Casimir bounds for spins 1/2 on an offset stack of two triangles

All 6 sites have spin s = 1/2. H = Σ J Sᵢ·Sⱼ over 9 bonds:
J = 4 on 1–3, 2–3, 4–5, 4–6
J = 2 on 1–2, 5–6
J = 1 on 2–4, 3–4, 3–5
Bound E₀, the lowest of its 64 energies, by splitting H into solvable pieces.

Bounds are rounded outwards (lower ones down, upper ones up). Gaps, the slack and its shares come from the printed numbers.

If H is a sum of pieces, E₀ is at least the sum of their lowest eigenvalues. S(A) sums the spins on the sites A, so S(A)² = Σ s(s+1) + 2Σ Sᵢ·Sⱼ. Two such spins of sizes a and b, coupled to c (written a ⊗ b → c), have S(A)·S(B) = [c(c+1) − a(a+1) − b(b+1)]/2. Images are under (1 6)(2 5)(3 4).

Minimizing each bond, E₀ ≥ −2×2×(1/2)×(1/2 + 1) − 4×4×(1/2)×(1/2 + 1) − 3×(1/2)×(1/2 + 1) = −17.25. That would need S₃·S(1,2,4,5) = −4×0.75 = −3, below its minimum −1.5.

A star is a site with some of its neighbours. A linear program shares the couplings among stars:
  S₂·S(1,3,4) ≥ −(1/2)×(3/2 + 1) = −1.25; likewise S₅·S(3,4,6)
  0.5 S₃·S(1,2,4) ≥ −0.5×(1/2)×(3/2 + 1) = −0.625; likewise S₄·S(3,5,6)
  S₁·S(2,3) ≥ −(1/2)×(1 + 1) = −1; likewise S₆·S(4,5)
  2.5 S₃·S(1,2) ≥ −2.5×(1/2)×(1 + 1) = −2.5; likewise S₄·S(5,6)
Pairs in several pieces get their full J: 2×1 = 2 on 1–2; 2.5 + 1 + 0.5 = 4 on 1–3, 2–3; 2×0.5 = 1 on 3–4 (and pairs equivalent by symmetry). So E₀ ≥ −2×1.25 − 2×0.625 − 2×1 − 2×2.5 = −10.75. No weights do better: ⟨Sᵢ·Sⱼ⟩ = −0.5 on 1–2, 1–3, 2–3, 4–5, 4–6, 5–6; −0.25 on 2–4, 3–4, 3–5 obeys all such inequalities at this energy. But it makes S(1,2,3)² = 2.25 + 2×(−3×0.5) = −0.75, below its minimum 0.75.

Adding triangles:
  0.5 S₃·S(1,2,4) ≥ −0.5×(1/2)×(3/2 + 1) = −0.625; likewise S₄·S(3,5,6)
  S₃·S(1,2,5) ≥ −(1/2)×(3/2 + 1) = −1.25; likewise S₄·S(2,5,6)
  S(1,2,3)² ≥ (1/2)×(3/2) = 0.75; likewise S(4,5,6)²
  0.5 S₃·S(1,2) ≥ −0.5×(1/2)×(1 + 1) = −0.5; likewise S₄·S(5,6)
Pairs in several pieces get their full J: 2 + 1 + 2×0.5 = 4 on 1–3, 2–3; 2×0.5 = 1 on 3–4 (and pairs equivalent by symmetry). Subtract the squares' s(s+1) terms, 6×0.75 = 4.5. So E₀ ≥ −2×0.625 − 2×1.25 + 2×0.75 − 2×0.5 − 4.5 = −7.75. Bicliques such as S(1,4)·S(2,3) gain nothing.

S(A)², S(B)² and S(A)·S(B) commute, so mixed pieces are solvable too, bonded or not:
  (1/19) S(3,4)·S(1,2,5,6) + (3/38) S(3,4)² is least at 1 ⊗ 2 → 1: (1/19)×(−3) + (3/38)×2 = 0
  (8/19) S₃·S(1,2,4,5) + (1/19) S(1,2,4,5)² is least at 1/2 ⊗ 2 → 3/2: (8/19)×(−3/2) + (1/19)×6 = −6/19 [2 images]
  −(3/19) S₁·S(2,4,6) + (1/19) S(2,4,6)² is least at 1/2 ⊗ 1/2 → 1: −(3/19)×(1/4) + (1/19)×(3/4) = 0 [2 images]
  −(6/19) S(1,6)·S(2,5) + (3/19) S(1,6)² − (4/19) S(2,5)² is least at 1 ⊗ 1 → 2: −(6/19)×1 + (3/19)×2 − (4/19)×2 = −8/19
  (6/19) S₃·S(1,2,5) + (1/19) S(1,2,5)² is least at 1/2 ⊗ 3/2 → 1: (6/19)×(−5/4) + (1/19)×(15/4) = −15/76 [2 images]
  (59/38) S(1,2,3)² ≥ (59/38)×(1/2)×(3/2) = 177/152; likewise S(4,5,6)²
  −(16/19) S₁·S₂ ≥ −(16/19)×(1/2)×(1/2) = −4/19; likewise S₅·S₆
Pairs in several pieces get their full J: 59/19 + 2×2/19 − 3/19 − 6/19 − 16/19 = 2 on 1–2; 59/19 + 8/19 + 6/19 + 2/19 + 1/19 = 4 on 1–3, 2–3; 2/19 + 1/19 − 3/19 = 0 on 1–4; 3×2/19 − 6/19 = 0 on 1–5; 6/19 − 2×3/19 = 0 on 1–6; 8/19 + 6/19 + 2×2/19 + 1/19 = 1 on 2–4; 4×2/19 − 8/19 = 0 on 2–5; 2×8/19 + 3/19 = 1 on 3–4 (and pairs equivalent by symmetry). Subtract the squares' s(s+1) terms, (198/19)×(3/4) = 297/38. So E₀ ≥ −2×6/19 − 8/19 − 2×15/76 + 2×177/152 − 2×4/19 − 297/38 = −559/76.

Any state's mean energy bounds E₀ from above. A collinear state with 3, 4 down frustrates 1–2, 3–4, 5–6 and gives −4×1 − 2×0.25 + 0.25 + 2×0.5 = −3.25. In a coupled state Sᵢ acts as gᵢS(A) (projection theorem), with g = 1 at first. Joining A to B adds the energy K times the product S(A)·S(B), where K = Σ J gᵢgⱼ over the bonds between them:
  Align S(1,2) to 1: g = 1/2, inner bonds 2×0.25 = 0.5.
  Align S(5,6) to 1: g = 1/2, inner bonds 2×0.25 = 0.5.
  S(1,2) with S₃, 1 ⊗ 1/2 → 1/2: product (0.75 − 2 − 0.75)/2 = −1, K = 2×4×(1/2) = 4, energy −4; g scales by (2 − 1)/0.75 = 4/3 and −1/3.
  S₄ with S(5,6), 1/2 ⊗ 1 → 1/2: product (0.75 − 0.75 − 2)/2 = −1, K = 2×4×(1/2) = 4, energy −4; g scales by (0.75 − 1)/0.75 = −1/3 and 4/3.
  S(1,2,3) with S(4,5,6), 1/2 ⊗ 1/2 → 1: product (2 − 0.75 − 0.75)/2 = 0.25, K = 2×1×(−1/3)×(2/3) + 1×(−1/3)×(−1/3) = −1/3, energy −1/12.
So E₀ ≤ 2×0.5 − 2×4 − 1/12 = −85/12, with S = 1.

method | certified E₀ | relative gap to −7.1276
9 bonds | ≥ −17.2500 | 142%
+ 32 stars | ≥ −10.7500 | 51%
+ 4 triangles | ≥ −7.7500 | 8.7%
+ 3 bicliques | ≥ −7.7500 | 8.7%
12 pieces as above | ≥ −7.3553 | 3.2%
best mixed pieces found (<0.1 s) | ≥ −7.3294 | 2.8%
SDP, ⟨O†O⟩ ≥ 0 for O linear in the spins (9 moments, <0.1 s) | ≥ −9.8438 | 38%
SDP, O quadratic (36 moments, <0.1 s) | ≥ −7.1298 | 0.031%
collinear | ≤ −3.2500 | 54%
coupled | ≤ −7.0833 | 0.62%
diagonalization (blocks ≤ 9, <0.1 s) | −7.1277 to −7.1276 | 0

Uncertified ⟨Sᵢ·Sⱼ⟩, averaged over images, in the ground state (coupled state in brackets): 0.248 (0.250) on 1–2, −0.522 (−0.500) on 1–3, −0.471 (−0.500) on 2–3, −0.115 (−0.056) on 2–4, 0.052 (0.028) on 3–4. The last split's slack, −7.1276 + 7.3553 = 0.2277, divides among its pieces by how far their means in that state (from unrounded correlations) exceed their minima:
piece | mean | minimum | share with images
−(6/19) S(1,6)·S(2,5) + (3/19) S(1,6)² − (4/19) S(2,5)² | −0.358 | −8/19 | 28%
(6/19) S₃·S(1,2,5) + (1/19) S(1,2,5)² | −0.1734 | −15/76 | 21%
−(3/19) S₁·S(2,4,6) + (1/19) S(2,4,6)² | 0.020 | 0 | 18%
(8/19) S₃·S(1,2,4,5) + (1/19) S(1,2,4,5)² | −0.297 | −6/19 | 17%
(59/38) S(1,2,3)² | 1.180 | 177/152 | 14%
−(16/19) S₁·S₂ | −0.2085 | −4/19 | 2%
(1/19) S(3,4)·S(1,2,5,6) + (3/38) S(3,4)² | 0.0035 | 0 | 2%
Rounding makes the shares total 102%.

Diagonalization finds S = 1 for the ground state. It puts other total spins, led by 0, above −6.7804, so at least 0.3472 higher.